Frustration among ten commuting Pauli strings on five qubits

Each site has a spin ½ with Pauli matrices X, Y, Z, and a string is a product of these. Using the relations among its commuting terms, find the lowest eigenvalue E₀ of
  (a) H = −2Z₁Z₄ − Z₁Z₅ − Y₂Y₃ − 2Z₄Z₅ + Z₁X₂X₃ − 2X₂X₃Z₄ − Z₂Z₃Z₄ − 2Z₂Z₃Z₅ − Z₁Y₂Y₃Z₄ − 2X₁Y₃Y₄X₅
  (b) H = 5X₁Z₄ − 3X₁Z₅ − 2Y₂Y₃ + 4Z₄Z₅ − 4X₁Z₂X₃ + 4X₁X₂Z₃ + 4X₂Z₃Z₄ − 4Z₂X₃Z₅ − 2X₁Y₂Y₃Z₅ − 2Y₁Y₃Y₄Y₅
  (c) H = 5Z₁X₄ − 5Z₁X₅ + 4Y₂Y₃ − 2X₄X₅ + 3Z₁Z₂Z₃ − 2X₂X₃X₄ − 2Z₂Z₃X₅ − 2Z₁Y₂Y₃X₄ + 5Y₁Y₂Y₄Y₅ − 2X₁Y₃Z₄Y₅
  (d) H = −5Z₁Z₄ + 2Z₁Z₅ + 5Y₂Y₃ − 4Z₄Z₅ + 3Z₁X₂X₃ − 2X₂X₃Z₄ − 3Z₂Z₃Z₄ − 4X₂X₃Z₅ + 2Z₁Y₂Y₃Z₄ − 4Y₁Y₂X₄X₅

(a) Give each string the sign that H favours: g₁ = Z₁Z₄, g₂ = Z₁Z₅, g₃ = Y₂Y₃, g₄ = Z₄Z₅, g₅ = −Z₁X₂X₃, g₆ = X₂X₃Z₄, g₇ = Z₂Z₃Z₄, g₈ = Z₂Z₃Z₅, g₉ = Z₁Y₂Y₃Z₄, g₁₀ = X₁Y₃Y₄X₅. With the projectors uₖ = (1 − gₖ)/2,
  H = −15 + 4u₁ + 2u₂ + 2u₃ + 4u₄ + 2u₅ + 4u₆ + 2u₇ + 4u₈ + 2u₉ + 4u₁₀.

Where a product is −1, at least one factor is −1. Among the frustrated products are
  g₁g₅g₆ = (−X₂X₃Z₄)(X₂X₃Z₄) = −1, so u₁ + u₅ + u₆ ≥ 1
  g₃g₆g₇ = (−Z₂Z₃Z₄)(Z₂Z₃Z₄) = −1, so u₃ + u₆ + u₇ ≥ 1
With weights 2 and 2 they add up to 2u₁ + 2u₃ + 2u₅ + 4u₆ + 2u₇ ≥ 4. No coefficient exceeds H's, so E₀ ≥ −15 + 4 = −11.

The strings g₁, g₂, g₃, g₅ and g₁₀ are independent, so some state has g₁ = g₂ = g₃ = g₅ = g₁₀ = 1. In it
  g₄ = g₁g₂ = 1
  g₆ = −g₁g₅ = −1
  g₇ = g₁g₃g₅ = 1
  g₈ = g₂g₃g₅ = 1
  g₉ = g₁g₃ = 1
It pays for g₆, and has energy −15 + 4 = −11. The bounds meet, so E₀ = −11.

(b) Let g₁ = −X₁Z₄, g₂ = X₁Z₅, g₃ = Y₂Y₃, g₄ = −Z₄Z₅, g₅ = X₁Z₂X₃, g₆ = −X₁X₂Z₃, g₇ = −X₂Z₃Z₄, g₈ = Z₂X₃Z₅, g₉ = X₁Y₂Y₃Z₅, g₁₀ = Y₁Y₃Y₄Y₅. Then
  H = −34 + 10u₁ + 6u₂ + 4u₃ + 8u₄ + 8u₅ + 8u₆ + 8u₇ + 8u₈ + 4u₉ + 4u₁₀.

Among the frustrated products are
  g₃g₅g₆ = (X₁X₂Z₃)(−X₁X₂Z₃) = −1, so u₃ + u₅ + u₆ ≥ 1
  g₆g₈g₉ = (−X₁Y₂Y₃Z₅)(X₁Y₂Y₃Z₅) = −1, so u₆ + u₈ + u₉ ≥ 1
With weights 4 and 4 they add up to 4u₃ + 4u₅ + 8u₆ + 4u₈ + 4u₉ ≥ 8, so E₀ ≥ −34 + 8 = −26.

The strings g₁, g₂, g₃, g₅ and g₁₀ are independent, so some state has g₁ = g₂ = g₃ = g₅ = g₁₀ = 1. In it
  g₄ = g₁g₂ = 1
  g₆ = −g₃g₅ = −1
  g₇ = g₁g₃g₅ = 1
  g₈ = g₂g₅ = 1
  g₉ = g₂g₃ = 1
It pays for g₆, and has energy −34 + 8 = −26. The bounds meet, so E₀ = −26.

(c) Let g₁ = −Z₁X₄, g₂ = Z₁X₅, g₃ = −Y₂Y₃, g₄ = X₄X₅, g₅ = −Z₁Z₂Z₃, g₆ = X₂X₃X₄, g₇ = Z₂Z₃X₅, g₈ = Z₁Y₂Y₃X₄, g₉ = −Y₁Y₂Y₄Y₅, g₁₀ = X₁Y₃Z₄Y₅. Then
  H = −32 + 10u₁ + 10u₂ + 8u₃ + 4u₄ + 6u₅ + 4u₆ + 4u₇ + 4u₈ + 10u₉ + 4u₁₀.

Among the frustrated products are
  g₁g₂g₄ = (−X₄X₅)(X₄X₅) = −1, so u₁ + u₂ + u₄ ≥ 1
  g₂g₅g₇ = (−Z₂Z₃X₅)(Z₂Z₃X₅) = −1, so u₂ + u₅ + u₇ ≥ 1
  g₈g₉g₁₀ = (−X₁Y₃Z₄Y₅)(X₁Y₃Z₄Y₅) = −1, so u₈ + u₉ + u₁₀ ≥ 1
With weights 4, 4 and 4 they add up to 4u₁ + 8u₂ + 4u₄ + 4u₅ + 4u₇ + 4u₈ + 4u₉ + 4u₁₀ ≥ 12, so E₀ ≥ −32 + 12 = −20.

The strings g₁, g₂, g₃, g₅ and g₉ are independent, so some state has g₁ = g₂ = g₃ = g₅ = g₉ = 1. In it
  g₄ = −g₁g₂ = −1
  g₆ = g₁g₃g₅ = 1
  g₇ = −g₂g₅ = −1
  g₈ = g₁g₃ = 1
  g₁₀ = −g₁g₃g₉ = −1
It pays for g₄, g₇ and g₁₀, and has energy −32 + 4 + 4 + 4 = −20. The bounds meet, so E₀ = −20.

(d) Let g₁ = Z₁Z₄, g₂ = −Z₁Z₅, g₃ = −Y₂Y₃, g₄ = Z₄Z₅, g₅ = −Z₁X₂X₃, g₆ = X₂X₃Z₄, g₇ = Z₂Z₃Z₄, g₈ = X₂X₃Z₅, g₉ = −Z₁Y₂Y₃Z₄, g₁₀ = Y₁Y₂X₄X₅. Then
  H = −34 + 10u₁ + 4u₂ + 10u₃ + 8u₄ + 6u₅ + 4u₆ + 6u₇ + 8u₈ + 4u₉ + 8u₁₀.

Among the frustrated products are
  g₁g₂g₄ = (−Z₄Z₅)(Z₄Z₅) = −1, so u₁ + u₂ + u₄ ≥ 1
  g₁g₅g₆ = (−X₂X₃Z₄)(X₂X₃Z₄) = −1, so u₁ + u₅ + u₆ ≥ 1
  g₅g₇g₉ = (Z₁Y₂Y₃Z₄)(−Z₁Y₂Y₃Z₄) = −1, so u₅ + u₇ + u₉ ≥ 1
With weights 4, 2 and 4 they add up to 6u₁ + 4u₂ + 4u₄ + 6u₅ + 2u₆ + 4u₇ + 4u₉ ≥ 10, so E₀ ≥ −34 + 10 = −24.

The strings g₁, g₂, g₃, g₅ and g₁₀ are independent, so some state has g₁ = g₃ = g₁₀ = 1, g₂ = g₅ = −1. In it
  g₄ = −g₁g₂ = 1
  g₆ = −g₁g₅ = 1
  g₇ = −g₁g₃g₅ = 1
  g₈ = g₂g₅ = 1
  g₉ = g₁g₃ = 1
It pays for g₂ and g₅, and has energy −34 + 4 + 6 = −24. The bounds meet, so E₀ = −24.